Closing an energy window from both sides: 10 electrons in 8 orbitals of the molecule C=CC(=C)Cl

The molecule C₄H₅Cl (SMILES C=CC(=C)Cl, with its heavy atoms numbered from the left). Bond lengths in Å: C3–C4 1.33; C4–H10 1.08. We keep 10 electrons in 8 localized RHF/6-31G orbitals, and freeze the other 36. Filled in the mean field: 1 = s(Cl), 2 = σ(C3–C4), 3 = σ(C4–H10), 4 = p(Cl), 5 = π(C3–C4). Empty: 6 = π*(C3–C4), 7 = σ*(C4–H10), 8 = σ*(C3–C4).

H = Σ h_pq E_pq + ½ Σ (pq|rs)(E_pq E_rs − δ_qr E_ps), where E_pq = a_p†a_q + b_p†b_q, and a and b annihilate up and down electrons. Our bounds are for this finite model, defined by these rounded integrals, with h_pq = h_qp, (pq|rs) = (qp|rs) = (rs|pq) and all others zero. Repulsion integrals under 8 were replaced by their mean field. All energies are in millihartree.
h11 = −3616, h22 = −4371, h33 = −3546, h44 = −3179, h55 = −3427, h66 = −3206, h77 = −2649, h88 = −3067, h12 = 2, h13 = 3, h23 = −126, h27 = −5, h28 = 50, h37 = −405, h38 = 83, h45 = −39, h46 = −49, h56 = 13, h78 = 57
(11|11) = 616, (11|22) = 216, (11|33) = 147, (11|44) = 517, (11|55) = 206, (11|66) = 218, (11|77) = 150, (11|88) = 215, (22|22) = 762, (22|33) = 413, (22|44) = 239, (22|55) = 513, (22|66) = 514, (22|77) = 420, (22|88) = 684, (33|33) = 690, (33|44) = 161, (33|55) = 370, (33|66) = 391, (33|77) = 644, (33|88) = 430, (44|44) = 521, (44|55) = 230, (44|66) = 240, (44|77) = 164, (44|88) = 237, (55|55) = 450, (55|66) = 458, (55|77) = 365, (55|88) = 497, (66|66) = 489, (66|77) = 386, (66|88) = 520, (77|77) = 650, (77|88) = 436, (88|88) = 668
(14|14) = 102, (23|23) = 16, (25|25) = 64, (26|26) = 25, (27|27) = 19, (28|28) = 146, (35|35) = 19, (36|36) = 25, (37|37) = 158, (38|38) = 22, (46|46) = 12, (56|56) = 136, (57|57) = 12, (58|58) = 27, (67|67) = 17, (68|68) = 41, (78|78) = 23
(11|27) = −8, (11|28) = 23, (11|37) = 19, (11|46) = −49, (11|56) = 34, (22|27) = −9, (22|28) = 10, (22|37) = 104, (22|38) = −34, (22|46) = 34, (22|56) = 11, (33|23) = 25, (33|27) = 27, (33|28) = −84, (33|45) = −16, (33|46) = 31, (33|56) = −107, (33|78) = −8, (44|27) = −8, (44|28) = 25, (44|37) = 21, (44|45) = 8, (44|46) = −42, (44|56) = 40, (55|37) = 73, (55|38) = −18, (55|46) = 30, (55|56) = 9, (66|28) = 8, (66|37) = 84, (66|38) = −15, (66|46) = 32, (66|56) = 10, (77|23) = 17, (77|27) = 20, (77|28) = −91, (77|37) = −14, (77|45) = −15, (77|46) = 30, (77|56) = −104, (88|37) = 109, (88|38) = −25, (88|46) = 35
(14|16) = −19, (23|27) = 16, (23|28) = −13, (23|38) = −13, (23|56) = −11, (23|78) = −14, (25|35) = 11, (25|36) = −18, (25|57) = 8, (25|67) = −12, (25|68) = 47, (26|35) = −9, (26|58) = 26, (27|38) = −12, (27|78) = −18, (28|37) = −38, (28|38) = −9, (28|45) = 13, (28|56) = 108, (28|78) = −8, (35|36) = −20, (35|57) = 13, (35|58) = −8, (35|67) = −15, (35|68) = 8, (36|57) = −14, (36|67) = 18, (36|68) = −13, (37|46) = 8, (37|56) = −35, (37|78) = 10, (38|56) = −11, (38|78) = 18, (45|56) = 18, (57|67) = −14, (67|68) = −9

We want a narrow window on the energy E of the lowest singlet. Is the lower bound or the trial state more at fault? The variational 2-RDM (two-electron reduced density matrix) lower bound, or bootstrap, is a semidefinite program. Its unknowns are the one- and two-body moments (expectation values), and it minimizes ⟨H⟩ under conditions that the true state meets. The moments that it finds, the minimizer, need not be those of any state. They can be taken real, and averaged over spin rotations and the changes of orbitals' signs that leave H unchanged. We start with the sum rules ⟨N⟩ = 10, ⟨E_pq N⟩ = 10⟨E_pq⟩ and ⟨S²⟩ = 0, and with ⟨O†O⟩ ≥ 0 for every O that removes two electrons (the P condition), adds two (Q) or moves one (G). At each step we try further conditions, going on to larger ones, up to a limit, if none gains much. We shortlist them by their results, and from that list keep the cheapest that gains at least three quarters as much as the best. We then try some larger trial states, and take the smallest that would gain more than that condition did. As if full CI were out of reach, we allow at most 999 coefficients.

For orbital 1, say, α1 = a1†a1, β1 = b1†b1, α1′ = 1 − α1, n1 = E11, m1 = 2 − n1, S1 is its spin, and z1, s1 and d1 project on zero, single and double occupation. A configuration lists the number of electrons in each orbital. The upper bound comes from a cheap configuration-interaction (CI) trial state, here CI in the configurations 22222000, 22220200, 21221101, 22022020, 20222002, 22121110 and 21122011, at −21656.176. Its main configurations, with their weights rounded down, are 22222000 95.5%, 22220200 2.6%, 21221101 0.71%, 22022020 0.68%, 20222002 0.25%, 22121110 0.13%. We start from the minimizer's likeliest configuration, and add others, now and later, in order of their gains in perturbation theory. Numbers are computed in floating point unless they are called proved. Proved bounds are rounded outwards. Unproved energies and gains can be off by 1 in their last digit, as we round them so that they add up. Working uses the printed numbers, an expectation value given without working uses the unrounded moments, and a 0 may be a small number rounded.

Step 1. P, Q and G give −21664.550, which leaves a gap of 8.374. We show a few of the moments, rounded, in units of 10⁻⁴. We mostly pick ones that differ a lot from the trial state's, or that a test below depends on.
moment | meaning | trial state | minimizer
d7 | σ*(C4–H10) doubly occupied | 68 | 94
m5 | holes in π(C3–C4) | 605 | 722
n6 | electrons in π*(C3–C4) | 605 | 738
z3 | σ(C4–H10) empty | 68 | 97
S6·S7 | spin correlation of π*(C3–C4) and σ*(C4–H10) | −10 | −15
E53E76 | electrons from σ(C4–H10) to π(C3–C4) and from π*(C3–C4) to σ*(C4–H10) | 197 | 306
E82E65 | electrons from σ(C3–C4) to σ*(C3–C4) and from π(C3–C4) to π*(C3–C4) | −1477 | −1647
Against the trial state, the minimizer changes the terms of H that move no electrons by +13.00. Among the others, it saves most on moving two electrons from σ(C3–C4) and π(C3–C4) to π*(C3–C4) and σ*(C3–C4) (−3.98), then a pair from σ(C4–H10) to σ*(C4–H10) (−3.89), then a pair from π(C3–C4) to π*(C3–C4) (−3.75).
With K = n6 + n7 + n8 electrons excited, ⟨K(K − 1)⟩/⟨K⟩ would be 1 for double excitations alone. It is 1.00 in the trial state and 1.34 in the minimizer, whose excitations come in larger bunches.

Erdahl's T1 condition is ⟨O†O + OO†⟩ ≥ 0 for any sum O of products of three annihilators. The three-body terms cancel. T2 is like T1, but for products of a creator followed by two annihilators. The negative eigenvalues of the whole T1 matrix, over spin orbitals, add up to −718 in those units, with most weight on products of the orbitals 367 (10%), 357 (9%), 258 (7%) and 237 (6%). Those of T2 add up to −3664, led by 6†37 (4%), 5†37 (4%), 5†56 (3%) and 3†36 (3%).

To find the numbered tests, we scan thousands of simple inequalities at the minimizer, and pick a few that it breaks, favouring short ones with a large estimated gain.

(1) The spin of π*(C3–C4) can couple to σ*(C4–H10) only while that holds one electron, and S6·S7 is −¾ in a singlet and ¼ in a triplet. So S6·S7 ≥ −¾ s7.
⟨¾ s7 + S6·S7⟩ = ¾(9) + (−15) = −8.25, which is impossible. The trial state gives 4.

(2) This tests the amplitude for moving two electrons from σ(C4–H10) and π*(C3–C4) to π(C3–C4) and σ*(C4–H10) with the T2 operators u = b3†a3a7, v = b3†a5a6 and w = b5†a3a6, writing (u,v) for ⟨u†v + vu†⟩.
(u,u) = ⟨α3β3′α7 + α3′β3α7′⟩ = ⟨½ m3 − z3 + ⅔ S3·S7⟩ = ½(201) − 97 + ⅔(−2) ≈ 2.2
(v,v) = ⟨β3′α5α6 + β3α5′α6′⟩ = ⟨½ m5 − ¼ m3m5 + ¼ m3n6 − ¼ m5n6 + ⅓ S3·S5 + ⅓ S3·S6 + ⅓ S5·S6⟩ = ½(722) − ¼(108) + ¼(109) − ¼(1362) + ⅓(−9) + ⅓(3) + ⅓(−37) ≈ 6.4
(w,w) = ⟨α3β5′α6 + α3′β5α6′⟩ = ⟨½ m3 − ¼ m3m5 − ¼ m3n6 + ¼ m5n6 + ⅓ S3·S5 + ⅓ S3·S6 + ⅓ S5·S6⟩ = ½(201) − ¼(108) − ¼(109) + ¼(1362) + ⅓(−9) + ⅓(3) + ⅓(−37) ≈ 372
(u,v) = ⟨a3†a7†a6a5⟩ = ⟨⅙ E35E76 − ⅙ E75E36⟩ = ⅙(4) − ⅙(4) = 0
(u,w) = ⟨−a7†b5†b3a6⟩ = ⟨−⅓ E53E76 − ⅙ E73E56⟩ = −⅓(306) − ⅙(−149) ≈ −77
(v,w) = ⟨−a5†b5†b3a3⟩ = ⟨−½ E53²⟩ = −½(73) = −36.5
For O = 5u + 2v + w, (O,O) = 25(2.2) + 4(6.4) + 372 + 20(0) + 10(−77) + 4(−36.5) ≈ −463, which is impossible. The trial state gives 96. Mixing in 463/559 ≈ 83% of the trial state would repair it, so alone it can close at most that much of the gap.

Braces limit O to some orbitals. Three sets in braces give the orbitals for each of O's three factors. We can ask that a few orbitals have a positive reduced density matrix, with only the electron numbers and spins that the other orbitals can complete. Its higher moments are new unknowns, shared with any other condition on those orbitals.
A condition's cost is its number of Lagrange multipliers: one for an equation or inequality, and r(r + 1)/2 for each spin block with r rows, which makes 6304 for P, Q and G. Its least eigenvalue is that of its matrix at the current minimizer, in the moments' units, with a row for each distinct product of operators. Its gain is the rise in the bound when we add it and solve again. A density matrix has a row for each allowed state. Higher moments are chosen to make the least eigenvalue as large as possible, even where kept conditions share them.
To search for good orbitals for a type of condition, we estimate the gains of many choices, solve with up to three of the most promising, and list the best. Other candidates may just take the orbitals of a numbered test. In all we solve with 11 conditions, and list 8.
condition | cost | least eigenvalue | gain
(2) alone | 1 | – | 0.801
density matrix of {6,7} | 15 | −1.4 | 0.052
(1) for every choice of orbitals | 56 | – | 0.052
T2 on {3,5}†{3,5}{6,7} | 172 | −19 | 0.842
T1 on {3,5,6,7} | 220 | −21 | 0.963
density matrices of {2,6,7}, {2,6,8} and {3,6,7} | 315 | −1.4 | 0.760
T2 on {3,5,7}†{3,6}{5,6,7} | 681 | −30 | 1.055
T1 on {2,3,5}{5,6,7}{2,3,6,7} | 721 | −21 | 1.227
We keep T1 on {3,5,6,7}, and the gap falls to 7.411.

We can also lower the upper bound. The trial state has 10 coefficients, one for each spin-adapted configuration, and we try some with more.
trial state | coefficients | fall in energy
the same CI with 20220202, 22020220, 22220002 and 22121101 added | 15 | 1.871
the same CI with 20220202, 22020220, 22220002, 22121101, 21021121, 22022200, 22211200 and 20222200 added | 20 | 2.837
CI with no singly occupied orbital (DOCI) | 56 | −14.782
CI with at most two singly occupied orbitals | 476 | −13.949
We move to the same CI with 20220202, 22020220, 22220002 and 22121101 added, at −21658.047, and the gap falls to 5.540.

Step 2.
moment | meaning | trial state | minimizer
d7 | σ*(C4–H10) doubly occupied | 72 | 84
d8 | σ*(C3–C4) doubly occupied | 29 | 40
m3n8 | holes in σ(C4–H10) times electrons in σ*(C3–C4) | 7 | 94
n7n8 | electrons in σ*(C4–H10) times electrons in σ*(C3–C4) | 5 | 91
E82E65 | electrons from σ(C3–C4) to σ*(C3–C4) and from π(C3–C4) to π*(C3–C4) | −1535 | −1659
⟨K(K − 1)⟩/⟨K⟩ is 1.33, against 1.04 in the trial state.

The negative eigenvalues of T1 add up to −620, led by 258 (9%), 268 (8%), 367 (7%) and 237 (7%). Those of T2 add up to −3080, led by 5†37 (3%), 6†28 (3%), 8†37 (2%) and 8†67 (2%).

(3) The spin of σ*(C3–C4) can't pair fully with σ(C3–C4) and π*(C3–C4) at once. They have spin j ≤ 1, and its product with a spin ½ is at least −(j + 1)/2. So S8·(S2 + S6) ≥ −s8.
⟨s8 + S2·S8 + S6·S8⟩ = 80 + (−49) + (−48) = −17, which is impossible. The trial state gives 4.8.

(4) An odd number of electrons in p(Cl) and π*(C3–C4) leaves a net spin. With Y = m4 − n6 + 1 and T = S4 + S6 + 2 S7, Y + 2Tz is odd, so its square is at least 1, and averaging over rotations gives 3Y² + 4T² ≥ 3.
⟨Y²⟩ = ⟨1 + 3 m4 − n6 + 2 z4 + 2 d6 − 2 m4n6⟩ = 10000 + 3(12) − 730 + 2(2) + 2(313) − 2(21) = 9894
⟨T²⟩ = ⟨¾ s4 + ¾ s6 + 3 s7 + 2 S4·S6 + 4 S4·S7 + 4 S6·S7⟩ = ¾(7) + ¾(105) + 3(17) + 2(−2) + 4(−1) + 4(−18) = 55
⟨3Y² + 4T² − 3⟩ = 3(9894) + 4(55) − 30000 = −98, which is impossible. The trial state gives 63. So alone it can close at most 98/161 ≈ 61% of the gap.

T2′ extends T2 by letting each of its two squares add its own single annihilators, on any of the same orbitals, to O. Doublet or quartet limits O to that spin.
We solve with 12 conditions, and list 9.
condition | cost | least eigenvalue | gain
(4) alone | 1 | – | 0.077
density matrix of {4,6,7} | 105 | −0.22 | 0.079
density matrix of {2,6,8} | 105 | −0.77 | 0.379
(3) for every choice of orbitals | 168 | – | 0.331
density matrices of {2,6,8} and {3,5,8} | 210 | −1.9 | 0.437
quartet T2 on {2,3,6,8}†{2,6,8}{5,6,8} | 300 | −11 | 0.698
T2′ on {2,6,8} | 606 | −10 | 0.352
T1 on {2,3,5}{5,6,7}{2,3,6,7} | 721 | −11 | 0.295
T2 on {3,5,6,8}†{8}{2,3,5,6,8} | 802 | −14 | 0.508
We keep quartet T2 on {2,3,6,8}†{2,6,8}{5,6,8}, and the gap falls to 4.842.

trial state | coefficients | fall in energy
the same CI with 22022200 and 21021121 added | 18 | 0.511
CISD (up to two electrons moved from 22222000) | 136 | 0.263
multireference CISD (up to two electrons moved from 22222000 or 22220200) | 228 | 1.752
CISDT (up to three electrons moved from 22222000) | 466 | 0.326
We move to multireference CISD (up to two electrons moved from 22222000 or 22220200), at −21659.799, and the gap falls to 3.090.

Step 3.
moment | meaning | trial state | minimizer
m2n7 | holes in σ(C3–C4) times electrons in σ*(C4–H10) | 8 | 82
m2n8 | holes in σ(C3–C4) times electrons in σ*(C3–C4) | 194 | 225
n7n8 | electrons in σ*(C4–H10) times electrons in σ*(C3–C4) | 6 | 79
E23E87 | electrons from σ(C4–H10) to σ(C3–C4) and from σ*(C4–H10) to σ*(C3–C4) | 5 | 25
E82E65 | electrons from σ(C3–C4) to σ*(C3–C4) and from π(C3–C4) to π*(C3–C4) | −1547 | −1649
Against the trial state, the minimizer changes the terms of H that move no electrons by +5.34. Among the others, it saves most on moving two electrons from σ(C3–C4) and π(C3–C4) to π*(C3–C4) and σ*(C3–C4) (−2.16), then a pair from σ(C4–H10) to σ*(C4–H10) (−1.38), then a pair from σ(C3–C4) to σ*(C3–C4) (−1.18).
⟨K(K − 1)⟩/⟨K⟩ is 1.26, against 1.04 in the trial state.

The negative eigenvalues of T1 add up to −431, led by 268 (8%), 237 (8%), 367 (8%) and 357 (7%). Those of T2 add up to −2080, led by 8†37 (3%), 5†37 (3%), 3†37 (3%) and 6†37 (3%).

(5) This tests the amplitude for moving two electrons from σ(C4–H10) and σ*(C4–H10) to σ(C3–C4) and σ*(C3–C4) with the T2 operators u = a5†a2a8, v = b5†a2b8 and w = b5†a3b7.
(u,u) = ⟨α2α5′α8 + α2′α5α8′⟩ = ⟨½ m2 − ¼ m2m5 − ¼ m2n8 + ¼ m5n8 − ⅓ S2·S5 + ⅓ S2·S8 − ⅓ S5·S8⟩ = 13
(v,v) = ⟨α2β5′β8 + α2′β5β8′⟩ = ⟨½ m2 − ¼ m2m5 − ¼ m2n8 + ¼ m5n8 + ⅓ S2·S5 − ⅓ S2·S8 − ⅓ S5·S8⟩ = 19
(w,w) = ⟨α3β5′β7 + α3′β5β7′⟩ = ⟨½ m3 − ¼ m3m5 − ¼ m3n7 + ¼ m5n7 + ⅓ S3·S5 − ⅓ S3·S7 − ⅓ S5·S7⟩ = 3
(u,v) = ⟨a5†b8†b5a8⟩ = ⟨−⅔ S5·S8⟩ = −15
(u,w) = 0
(v,w) = ⟨a2†b8†b7a3⟩ = ⟨⅓ E23E87 + ⅙ E83E27⟩ = 11
For O = u + v − w, (O,O) = 13 + 19 + 3 + 2(−15) − 2(0) − 2(11) = −17, which is impossible. The trial state gives 14.

(6) This tests the amplitude for moving two electrons from σ(C4–H10) and σ*(C4–H10) to σ(C3–C4) and σ*(C3–C4) with the T1 operators u = a2b6a8, v = b2a6a8 and w = b3a6a7.
(u,u) = ⟨α2β6α8 + α2′β6′α8′⟩ = ⟨½ m2 − ¼ m2n6 − ¼ m2n8 + ¼ n6n8 − ⅓ S2·S6 + ⅓ S2·S8 − ⅓ S6·S8⟩ = 11
(v,v) = ⟨β2α6α8 + β2′α6′α8′⟩ = ⟨½ m2 − ¼ m2n6 − ¼ m2n8 + ¼ n6n8 − ⅓ S2·S6 − ⅓ S2·S8 + ⅓ S6·S8⟩ = 18
(w,w) = ⟨β3α6α7 + β3′α6′α7′⟩ = ⟨½ m3 − ¼ m3n6 − ¼ m3n7 + ¼ n6n7 − ⅓ S3·S6 − ⅓ S3·S7 + ⅓ S6·S7⟩ = 3
(u,v) = ⟨−a2†b6†b2a6⟩ = ⟨⅔ S2·S6⟩ = 15
(u,w) = 0
(v,w) = ⟨a8†b2†b3a7⟩ = ⟨⅓ E23E87 + ⅙ E83E27⟩ = 11
For O = u − v + w, (O,O) = 11 + 18 + 3 − 2(15) + 2(0) − 2(11) = −20, which is impossible. The trial state gives 5.7.

We solve with 11 conditions, and list 7.
condition | cost | least eigenvalue | gain
(6) with any coefficients | 6 | −6.7 | 0.080
(5) with any coefficients | 6 | −5.8 | 0.047
T2′ on {1,3} | 81 | 0 | 0.000
T2 on {5,6}†{2,3}{2,3,7,8} | 355 | −14 | 0.160
T2 on {3,5,6,8}†{8}{2,3,5,6,8} | 802 | −6.6 | 0.036
quartet T2 on {3,4,5,7,8}†{2,5,7,8}{3,5,7,8} | 1275 | −12 | 0.548
T1 on {2,3,5}{2,7,8}{2,3,6,8} | 1299 | −17 | 1.021
The last addition has cut the gain of T2 on {3,5,6,8}†{8}{2,3,5,6,8} from 0.508 to 0.036. We keep T1 on {2,3,5}{2,7,8}{2,3,6,8}, and the gap falls to 2.069.

trial state | coefficients | fall in energy
the same CI with 21021121, 20022022 and 20121112 added | 233 | 0.398
the same CI with 21021121, 20022022, 20121112, 21022201, 22011220, 20020222, 21111211 and 20211202 added | 242 | 0.433
multireference CISD (up to two electrons moved from 22222000, 22220200 or 21221101) | 463 | 0.335
CISDTQ (up to four electrons moved from 22222000) | 901 | 0.469
The condition gained more, so the trial state stays.

Step 4.
moment | meaning | trial state | minimizer
m3m5 | holes in σ(C4–H10) times holes in π(C3–C4) | 26 | 61
m3n8 | holes in σ(C4–H10) times electrons in σ*(C3–C4) | 10 | 42
n6n7 | electrons in π*(C3–C4) times electrons in σ*(C4–H10) | 26 | 58
E73² | a pair from σ(C4–H10) to σ*(C4–H10) | −1678 | −1748
E82E65 | electrons from σ(C3–C4) to σ*(C3–C4) and from π(C3–C4) to π*(C3–C4) | −1547 | −1631

The negative eigenvalues of T1 add up to −137, led by 566 (8%), 256 (6%), 556 (6%) and 377 (6%). Those of T2 add up to −808, led by 5†56 (4%), 6†56 (4%), 3†37 (4%) and 5†37 (4%).

We solve with 15 conditions, and list 9.
condition | cost | least eigenvalue | gain
T2′ on {1,7} | 81 | 0 | 0.000
density matrices of {1,3,7}, {2,6,7}, {3,5,7} and {3,6,7} | 420 | −0.33 | 0.055
quartet T2 on {3,4,5,7,8}†{2,5,7,8}{3,5,7,8} | 1275 | −2.3 | 0.122
quartet T2 on {2,3,5,6,7}†{2,6,7,8}{3,6,7,8} | 1275 | −3.6 | 0.247
T1 on {5,6,8}{3,5,6,7}{2,3,5,6,7} | 1675 | −7.0 | 0.258
T1 on {2,3,5,6,7,8} | 2695 | −8.5 | 0.664
T2′ on {3,5,6,7} | 2928 | −4.9 | 0.105
T2 on {3,5,6,7}†{2,3,5}{6,7,8} | 3294 | −2.0 | 0.091
quartet T2 on {2,3,5,6,7,8} | 4095 | −6.8 | 0.687
We keep T1 on {2,3,5,6,7,8}, and the gap falls to 1.405.

trial state | coefficients | fall in energy
the same CI with 21021121, 20022022 and 20121112 added | 233 | 0.398
the same CI with 21021121, 20022022, 20121112, 21022201, 22011220, 20020222, 21111211 and 20211202 added | 242 | 0.433
multireference CISD (up to two electrons moved from 22222000, 22220200 or 21221101) | 463 | 0.335
CISDTQ (up to four electrons moved from 22222000) | 901 | 0.469
The condition gained more, so the trial state stays.

Step 5.
moment | meaning | trial state | minimizer
m5 | holes in π(C3–C4) | 663 | 681
n6 | electrons in π*(C3–C4) | 672 | 693
n7 | electrons in σ*(C4–H10) | 166 | 178
E73² | a pair from σ(C4–H10) to σ*(C4–H10) | −1678 | −1730
E82E65 | electrons from σ(C3–C4) to σ*(C3–C4) and from π(C3–C4) to π*(C3–C4) | −1547 | −1614
Against the trial state, the minimizer changes the terms of H that move no electrons by +3.07. Among the others, it saves most on moving two electrons from σ(C3–C4) and π(C3–C4) to π*(C3–C4) and σ*(C3–C4) (−1.34), then a pair from σ(C4–H10) to σ*(C4–H10) (−0.82), then a pair from σ(C3–C4) to σ*(C3–C4) (−0.68).

The negative eigenvalues of T1 add up to −28, led by 566 (11%), 568 (8%), 377 (8%) and 266 (7%). Those of T2 add up to −336, led by 6†56 (6%), 5†56 (5%), 3†37 (3%) and 3†47 (3%).

We solve with 13 conditions, and list 9.
condition | cost | least eigenvalue | gain
density matrices of {1,2,3}, {1,2,7}, {1,3,7} and {2,6,7} | 420 | −0.24 | 0.033
T1 on {2,4,5}{3,4,5,6}{3,5,6,8} | 1621 | −1.4 | 0.027
T1 on {2,3,4,5,6,8} | 2695 | −2.0 | 0.066
T2′ on {2,3,5,8} | 2928 | −2.1 | 0.046
quartet T2 on {2,3,5,6,7,8} | 4095 | −3.1 | 0.192
T1 on {2,3,6}{3,4,5,6,8}{2,4,5,6,7,8} | 4412 | −2.3 | 0.093
T1 on {2,3,4,5,6,7,8} | 6958 | −2.5 | 0.180
T2′ on {2,3,4,5,6}†{4,6,7,8}{5,6,7,8} | 9660 | −10 | 0.386
T2′ on {2,3,5,6,8} | 10455 | −7.0 | 0.183
We keep T2′ on {2,3,4,5,6}†{4,6,7,8}{5,6,7,8}, and the gap falls to 1.019.

trial state | coefficients | fall in energy
the same CI with 21021121, 20022022 and 20121112 added | 233 | 0.398
the same CI with 21021121, 20022022, 20121112, 21022201, 22011220, 20020222, 21111211 and 20211202 added | 242 | 0.433
multireference CISD (up to two electrons moved from 22222000, 22220200 or 21221101) | 463 | 0.335
CISDTQ (up to four electrons moved from 22222000) | 901 | 0.469
We move to the same CI with 21021121, 20022022 and 20121112 added, at −21660.197, and the gap falls to 0.621.

We stop here, at our limit of five steps.

These five additions cost 14174. Leaving out each addition in turn would lose 0.000, 0.000, 0.000, 0.355 and 0.386. So T1 on {2,3,5}{2,7,8}{2,3,6,8}, for one, could now be dropped. For comparison, with the last trial state, P, Q and G would leave 0.827 with all of T1 at a cost of 15792, or 0.173 with all of T2′ at a cost of 164856.

For the conditions that we kept, the Lagrange multipliers write H as a constant plus terms with nonnegative expectation values (a sum-of-squares certificate, too long to print). Rounding them and the trial state, checking in exact arithmetic and rounding the result outwards proves −21660.818 ≤ E ≤ −21660.196.
Evaluating the certificate in the trial state shows where the remaining gap is, rounded so as to add up: 0.027 in P, 0.020 in Q, 0.245 in G, 0.004 in T1 on {2,3,5}{2,7,8}{2,3,6,8}, 0.225 in T1 on {2,3,5,6,7,8} and 0.100 in T2′ on {2,3,4,5,6}†{4,6,7,8}{5,6,7,8}. The other conditions have under 0.001 each. Full CI, which is affordable here, gives −21660.280, so 0.083 of the gap is the trial state's own error.